Three-index conditions on a few orbitals: nitrosamine (H₂NNO), (8e, 8o)

The model geometry is planar Cs, with these bond lengths in Å: N1–N2 1.32; N2–O 1.20; N1–H1 1.02; N1–H2 1.01. Angles: O–N2–N1 115°, H1–N1–N2 120°, H2–N1–N2 118°. Dihedral: H1–N1–N2–O 0°. H is the Coulomb Hamiltonian of 8 electrons in the 8 natural orbitals of a ¹A′ CASSCF/cc-pVDZ solution, with 8 inner orbitals (7 a′, 1 a″) kept full. This finite model is defined by its integrals in double precision, and its lower bounds say nothing about the continuum.

Orbitals (Cs labels; main atomic weights):
1 (a′): σ(N1–N2, N1–H1); N1 2p 32%, N1 2s 27%, N2 2p 19%
2 (a′): σ(N1–N2, N1–H1); N1 2p 50%, N2 2p 27%
3 (a′): σ(N2–O); O 2p 54%, N2 2p 38%
4 (a″): π(N2–O); O 2p 64%, N2 2p 33%
5 (a″): π*(N1–N2, N2–O); N2 2p 54%, O 2p 34%
6 (a′): σ*(N2–O); O 2p 31%, N2 2p 29%, N2 2s 21%
7 (a′): σ*(N1–N2, N1–H1); H1 1s 28%, N2 2p 24%, N1 2s 23%
8 (a′): σ*(N1–N2, N1–H1); N1 2p 40%, H1 1s 30%

The determinant Φ with occupations |22220000⟩ lies at −184.8418 hartree. E is H's lowest singlet eigenvalue, in millihartree (mEh) from there, and −E will be called the correlation energy. On which orbitals must T1 and T2′ be imposed to mend the DQG lower bound?

Energy bounds are rounded outwards (lower ones down, upper ones up). The gaps and percentages that follow come from the printed numbers.

⟨H⟩ is linear in the one- and two-electron density matrices (the moments), so its minimum under conditions that every state obeys is a lower bound, here certified in interval arithmetic. The minimizing moments are called the optimum. With annihilators a, occupations n = a†a and their total N, ⟨B†B⟩ ≥ 0 for any linear combination B of monomials aa (D), a†a† (Q) or a†a (G). For aaa (T1) or a†aa (T2), the three-electron terms cancel in ⟨B†B + BB†⟩ ≥ 0. T2′ is ⟨B†B + CC†⟩ ≥ 0, where C is of type a†aa and B adds single annihilators to it. The moments are spin-invariant, and obey the sum rules ⟨X(N − 8)⟩ = ⟨XS_z⟩ = 0 for X = 1 or a†a.

Full CI (924 ¹A′ functions) gives a state Ψ with the leading weights |22220000⟩ 0.935, |22202000⟩ 0.026, |22111100⟩ 0.013, |11220011⟩ 0.0057, |22020200⟩ 0.0045, |20220002⟩ 0.0032 and occupations 1.985, 1.979, 1.973, 1.930, 0.070, 0.028, 0.019, 0.016. Ψ proves E ≤ −131.499 and is numerically exact, so a lower bound's gap to that is its own slack. DQG gives E ≥ −139.05 in 0.3 s, a gap of 7.551 mEh, or 5.7% of the correlation energy.

Restricted to k orbitals, T1 and T2′ are matrices with one row for each operator, or k(2k² − k + 1) spin-adapted rows. The DQG optimum, with (uncertified) occupations 1.982, 1.978, 1.971, 1.923, 0.078, 0.029, 0.020, 0.020, violates them by over 10⁻⁵ on 1 of the 28 pairs, 31 of the 56 triples and 69 of the 70 quadruples of orbitals. An eigenvalue is the least value of a condition's mean square over B with coefficients of norm 1. Each line below adds the conditions on one of the most violated sets to DQG, or on all sets of a size at once, as separate matrices.
orbitals | rows | lowest eigenvalue | E ≥ | DQG gap closed
{2,5} | 14 | −0.0011 | −139.05 | 0%
{4,5,7} | 48 | −0.0021 | −139.01 | 0.5%
{2,3,5} | 48 | −0.0020 | −139.04 | 0.1%
{2,4,5} | 48 | −0.0018 | −139.04 | 0.1%
{2,4,5,7} | 116 | −0.0039 | −138.90 | 2.0%
{3,4,5,6} | 116 | −0.0030 | −138.76 | 3.8%
{2,4,5,8} | 116 | −0.0030 | −139.00 | 0.7%
{2,4,5,6} | 116 | −0.0027 | −138.97 | 1.1%
all pairs | 392 | – | −139.05 | 0%
all triples | 2688 | – | −138.87 | 2.4%
all quadruples | 8120 | – | −137.80 | 17%

Now grow the best of those quadruples, 3 [σ(N2–O)], 4 [π(N2–O)], 5 [π*(N1–N2, N2–O)] and 6 [σ*(N2–O)], by adding each time the orbital that exposes the lowest eigenvalue. The DQG optimum violates T1 on the set. Take B₁ = a₆↑a₅↑a₄↓ and B₂ = a₆↓a₅↑a₄↑ (braces are anticommutators).
rounded mean of | Ψ | DQG
{B₁†, B₁} = n₄↓n₅↑n₆↑ + (1−n₄↓)(1−n₅↑)(1−n₆↑) = 1 − n₄↓ − n₅↑ − n₆↑ + n₄↓n₅↑ + n₄↓n₆↑ + n₅↑n₆↑ | 0.00453 | 0.00329
{B₂†, B₂} = n₄↑n₅↑n₆↓ + (1−n₄↑)(1−n₅↑)(1−n₆↓) | 0.00095 | 0.00110
{B₁†, B₂} = [n₅↑ + (1−n₅↑)]a†₄↓a†₆↑a₆↓a₄↑ = a†₄↓a†₆↑a₆↓a₄↑ | 0.00175 | 0.00221
In the last column the cross term's size exceeds the Cauchy–Schwarz limit √(0.00329×0.00110) = 0.00190. For B = B₁ − 2B₂, ⟨B†B + BB†⟩ = 0.00329 + 4×0.00110 − 4×0.00221 = −0.00115, against 0.00133 in Ψ.
The DQG optimum violates T2′ on the set. Take B₁ = a†₅↓a₆↑a₅↑ and B₂ = a†₃↓a₅↑a₄↑.
rounded mean of | Ψ | DQG
{B₁†, B₁} = n₅↑(1−n₅↓)n₆↑ + (1−n₅↑)n₅↓(1−n₆↑) = n₅↓ − n₅↑n₅↓ + n₅↑n₆↑ − n₅↓n₆↑ | 0.00460 | 0.00376
{B₂†, B₂} = (1−n₃↓)n₄↑n₅↑ + n₃↓(1−n₄↑)(1−n₅↑) | 0.00052 | −0.00003
{B₁†, B₂} = −[n₅↑ + (1−n₅↑)]a†₃↓a†₆↑a₅↓a₄↑ = −a†₃↓a†₆↑a₅↓a₄↑ | −0.00123 | −0.00130
The last column's −0.00003 for B₂ is already impossible, and the cross term makes it worse. For B = B₁ + 2B₂, ⟨B†B + BB†⟩ = 0.00376 − 4×0.00003 − 4×0.00130 = −0.00156, against 0.00176 in Ψ. With 116 rows on {3,4,5,6} (0.3 s), E ≥ −138.76: 3.8% of the DQG gap is closed.

Adding orbital 1, 2, 7 or 8 would expose an eigenvalue of −0.0015, −0.0044, −0.0033 or −0.0018, so 2 [σ(N1–N2, N1–H1)] is next. The previous optimum violates T1 on the enlarged set. Take B₁ = a₆↑a₃↑a₂↓ and B₂ = a₆↑a₃↓a₃↑.
rounded mean of | Ψ | optimum
{B₁†, B₁} = n₂↓n₃↑n₆↑ + (1−n₂↓)(1−n₃↑)(1−n₆↑) = 1 − n₂↓ − n₃↑ − n₆↑ + n₂↓n₃↑ + n₂↓n₆↑ + n₃↑n₆↑ | 0.00155 | 0.00136
{B₂†, B₂} = n₃↑n₃↓n₆↑ + (1−n₃↑)(1−n₃↓)(1−n₆↑) | 0.00198 | 0.00126
{B₁†, B₂} = −[n₃↑n₆↑ − (1−n₃↑)(1−n₆↑)]a†₂↓a₃↓ = (1 − n₃↑ − n₆↑)a†₂↓a₃↓ | −0.00045 | −0.00162
In the last column the cross term's size exceeds the Cauchy–Schwarz limit √(0.00136×0.00126) = 0.00131. For B = B₁ + B₂, ⟨B†B + BB†⟩ = 0.00136 + 0.00126 − 2×0.00162 = −0.00062, against 0.00263 in Ψ.
The previous optimum violates T2′ on the enlarged set. Take B₁ = n₂↑a₅↑, B₂ = n₂↓a₅↑ and B₃ = a†₂↓a₅↓a₂↑.
rounded mean of | Ψ | optimum
{B₁†, B₁} = n₂↑n₅↑ + n₂↑(1−n₅↑) = n₂↑ | 0.9897 | 0.9891
{B₂†, B₂} = n₂↓n₅↑ + n₂↓(1−n₅↑) | 0.9897 | 0.9891
{B₃†, B₃} = n₂↑(1−n₂↓)n₅↓ + (1−n₂↑)n₂↓(1−n₅↓) | 0.0044 | 0.0010
{B₁†, B₂} = n₂↑n₂↓n₅↑ + n₂↑n₂↓(1−n₅↑) = n₂↑n₂↓ | 0.9853 | 0.9864
{B₁†, B₃} = −a†₂↓a₅↓a₂↑a†₂↑a†₅↑a₂↑ = a†₂↓a†₅↑a₅↓a₂↑ | 0.0001 | 0.0018
{B₂†, B₃} = −a†₂↓a†₅↑a₂↓a†₂↓a₅↓a₂↑ = −a†₂↓a†₅↑a₅↓a₂↑ | −0.0001 | −0.0018
For B = B₁ − B₂ − 2B₃, the last column gives ⟨B†B + BB†⟩ = 0.9891 + 0.9891 + 4×0.0010 − 2×0.9864 − 4×0.0018 − 4×0.0018 = −0.0050, against 0.0256 in Ψ. With 230 rows on {2,3,4,5,6} (0.4 s), E ≥ −138.35: 9.3% of the DQG gap is closed.

Adding orbital 1, 7 or 8 would expose an eigenvalue of −0.0025, −0.0046 or −0.0025, so 7 [σ*(N1–N2, N1–H1)] is next. The previous optimum violates T1 on the enlarged set. For B = a₇↑a₆↑a₃↑, {B†, B} = n₃↑n₆↑n₇↑ + (1−n₃↑)(1−n₆↑)(1−n₇↑) = 1 − n₃↑ − n₆↑ − n₇↑ + n₃↑n₆↑ + n₃↑n₇↑ + n₆↑n₇↑ has the mean 0.0010 in Ψ, but −0.0007 in that optimum.
The previous optimum violates T2′ on the enlarged set. For B = a†₇↑a₅↑a₄↑, {B†, B} = n₄↑n₅↑(1−n₇↑) + (1−n₄↑)(1−n₅↑)n₇↑ = n₇↑ + n₄↑n₅↑ − n₄↑n₇↑ − n₅↑n₇↑ has the mean 0.0008 in Ψ, but −0.0011 in that optimum. With 402 rows on {2,3,4,5,6,7} (0.7 s), E ≥ −137.32: 23% of the DQG gap is closed.

Adding orbital 1 or 8 would expose an eigenvalue of −0.0038 or −0.0033, so 1 [σ(N1–N2, N1–H1)] is next. With 644 rows on {1,2,3,4,5,6,7} (1.6 s), E ≥ −135.75: 44% of the DQG gap is closed.

Orbital 8 [σ*(N1–N2, N1–H1)] comes last. With 968 rows on {1,2,3,4,5,6,7,8} (4.9 s), E ≥ −131.896: 95% of the DQG gap is closed, and 0.397 mEh (0.30% of the correlation energy) is left.

Leaving one orbital out loses part of the full gain, from DQG to T1 and T2′ on all orbitals:
orbital | occupation in Ψ | E ≥ | share of the full gain lost
1 [σ(N1–N2, N1–H1)] | 1.985 | −135.32 | 48%
2 [σ(N1–N2, N1–H1)] | 1.979 | −136.26 | 61%
3 [σ(N2–O)] | 1.973 | −136.00 | 57%
4 [π(N2–O)] | 1.930 | −134.83 | 41%
5 [π*(N1–N2, N2–O)] | 0.070 | −134.86 | 41%
6 [σ*(N2–O)] | 0.028 | −136.55 | 65%
7 [σ*(N1–N2, N1–H1)] | 0.019 | −136.51 | 64%
8 [σ*(N1–N2, N1–H1)] | 0.016 | −135.75 | 54%